How a potential on O7 polarizes the rest of cytosine

Cytosine, C₄H₅N₃O, is the planar ring NH–C(O)–N–C(NH₂)–CH–CH, numbered 1 to 6 in that order, with O7 on C2 and N8 on C4. The ring atoms lie on a circle in the yz plane, with z pointing from its centre to N1 and numbers increasing from +z towards +y, and outside bonds are radial (120° angles within substituents). It has N1–C2 = 1.41, C2–N3 = 1.39, N3–C4 = 1.32, C4–C5 = 1.44, C5–C6 = 1.36, C6–N1 = 1.36, C2–O7 = 1.22, C4–N8 = 1.35, N–H = 1.01 and C–H = 1.09 Å. Ĥ is the Coulomb Hamiltonian of 10 π electrons (48 more are frozen) in 8 orbitals: π₁² π₂² π₃² π₄² π₅² of Hartree–Fock (RHF) in cc-pVDZ, and the 3 virtual π combinations closest to the STO-3G space. Its rounded integrals define a finite-basis problem, not the continuum one. Energies are in Eh, with totals counted from E(RHF) = −392.645 Eh. The Fock levels are π₁ −0.616 (28% on N1), π₂ −0.534 (43% on N8), π₃ −0.479 (36% on O7), π₄ −0.377 (41% on N8), π₅ −0.331 (30% on C5), π₆ 0.193 (37% on C6), π₇ 0.269 (38% on C2) and π₈ 0.427 (23% on C4). Percentages are uncertified weights of orbitals on atoms and, below, of vectors in excitations i → a of the RHF determinant (only the largest are listed).

ψ is the lowest of 1176 ¹A′ states (in Cs), with energy E₀. Let O_b be the number of π electrons on atom b, in Löwdin-orthogonalized projections of the valence STO-3G functions. Adding −εO_a to Ĥ, where a is O7, changes ⟨O_b⟩ by εR_b to first order. Bound R_b, first when b is C5. Bounds are rounded outwards. Widths are taken from the printed bounds; other table entries, intermediate steps and diagnostics use unrounded values.

As an exception, the self-response's ratio to the uncoupled one comes from the printed numbers. Its range is rounded outwards.

R_b = 2⟨f|K⁻¹|g⟩, where K = Ĥ − E₀, and f and g are the parts of O_aψ and O_bψ orthogonal to ψ. An untimed diagonalization, then verified, supplies ψ and the gap in K ⪰ Δ for each symmetry in which f has a part:
symmetry | states | lowest state | Δ | f consists of | ‖f‖ | ‖g‖ | ⟨f, g⟩
¹A′ | 1175 | 74% π₅ → π₆ | 0.265 | 32% π₃ → π₇ and 23% π₅ → π₇ | 0.553 | 0.6021 | −0.01

For any x and y, with residuals r = f − Kx and s = g − Ky, J = ⟨f, y⟩ + ⟨x, s⟩ is off by ⟨r|K⁻¹|s⟩. As ‖2K⁻¹ − 1/Δ‖ ≤ 1/Δ, R_b lies in 2J + (⟨r, s⟩ ± ‖r‖‖s‖)/Δ (Barnsley–Robinson). With x = y = 0 this is (−0.009951 ± 0.5530×0.6021)/0.265 ≈ [−1.30, 1.22]. Taking x = f/ω, with f's mean excitation energy ω = 0.483, and y likewise, gives −0.0778 + (−0.003627 ± 0.1610×0.1561)/0.265 ≈ [−0.19, 0.01]. Later rows make J stationary in larger spaces: the span of O_cψ over all atoms c, or excitations of the determinant. Widths are relative to the uncertified R_b = −0.0909.
x and y | dimension | ms | 2J | centre shift | ± | R_b | relative width | R_a
x = y = 0 | 0 | 13 | 0 | −0.038 | 1.256 | [−1.30, 1.22] | 2770% | [0.00, 2.31]
x ∝ f, y ∝ g | 1 | 18 | −0.078 | −0.014 | 0.095 | [−0.19, 0.01] | 220% | [1.26, 1.47]
span of all O_cψ | 7 | 15 | −0.093 | −0.004 | 0.066 | [−0.17, −0.03] | 154% | [1.31, 1.43]
singles | 15 | 23 | −0.07 | −0.044 | 0.618 | [−0.74, 0.51] | 1380% | [0.98, 2.34]
up to doubles | 135 | 25 | −0.091 | −0.007 | 0.413 | [−0.52, 0.32] | 924% | [1.18, 1.98]
up to triples | 465 | 34 | −0.095 | 0.011 | 0.054 | [−0.14, −0.02] | 132% | [1.32, 1.49]
up to quadruples | 900 | 64 | −0.0914 | 0.0017 | 0.0111 | [−0.101, −0.078] | 25% | [1.348, 1.373]
up to quintuples | 1125 | 92 | −0.09099 | 0.00034 | 0.0006 | [−0.0913, −0.0900] | 1.4% | [1.3510, 1.3537]

2J is no bound off the diagonal: it is too high in the row 'x ∝ f, y ∝ g' and too low in 'span of all O_cψ'. The 7 vectors made from the correlated ψ give an interval 6.0 times narrower than the 135 excitations of the determinant.

For all atoms, beside the uncertified sum over uncoupled RHF orbitals:
b | bonds from O7 | ⟨f, g⟩ | uncoupled | x ∝ f, y ∝ g | span of all O_cψ | up to quintuples | first of all the trial spaces to fix the sign
O7 | 0 | 0.3058 | 1.003 | [1.26, 1.47] | [1.31, 1.43] | [1.3510, 1.3537] | x ∝ f, y ∝ g
C2 | 1 | −0.2324 | −0.683 | [−0.93, −0.75] | [−0.90, −0.76] | [−0.8140, −0.8120] | x ∝ f, y ∝ g
N1 | 2 | −0.0275 | −0.108 | [−0.29, −0.08] | [−0.27, −0.13] | [−0.2047, −0.2026] | x ∝ f, y ∝ g
N3 | 2 | −0.0155 | −0.093 | [−0.18, 0.05] | [−0.14, 0.02] | [−0.0576, −0.0555] | up to quadruples
C4 | 3 | −0.0096 | −0.047 | [−0.17, 0.02] | [−0.15, −0.01] | [−0.0828, −0.0808] | span of all O_cψ
C6 | 3 | −0.0024 | 0.002 | [−0.11, 0.08] | [−0.08, 0.05] | [−0.0233, −0.0218] | up to quadruples
C5 | 4 | −0.0100 | −0.056 | [−0.19, 0.01] | [−0.17, −0.03] | [−0.0913, −0.0900] | span of all O_cψ
N8 | 4 | −0.0084 | −0.018 | [−0.16, 0.00] | [−0.127, −0.045] | [−0.0853, −0.0832] | span of all O_cψ

Alternation of the sign with the number of bonds provably fails at N1, N3, C5 and N8. The uncoupled estimate has the wrong sign at C6. By the best bounds on R_a, the self-response is 1.34 to 1.35 times the uncoupled one.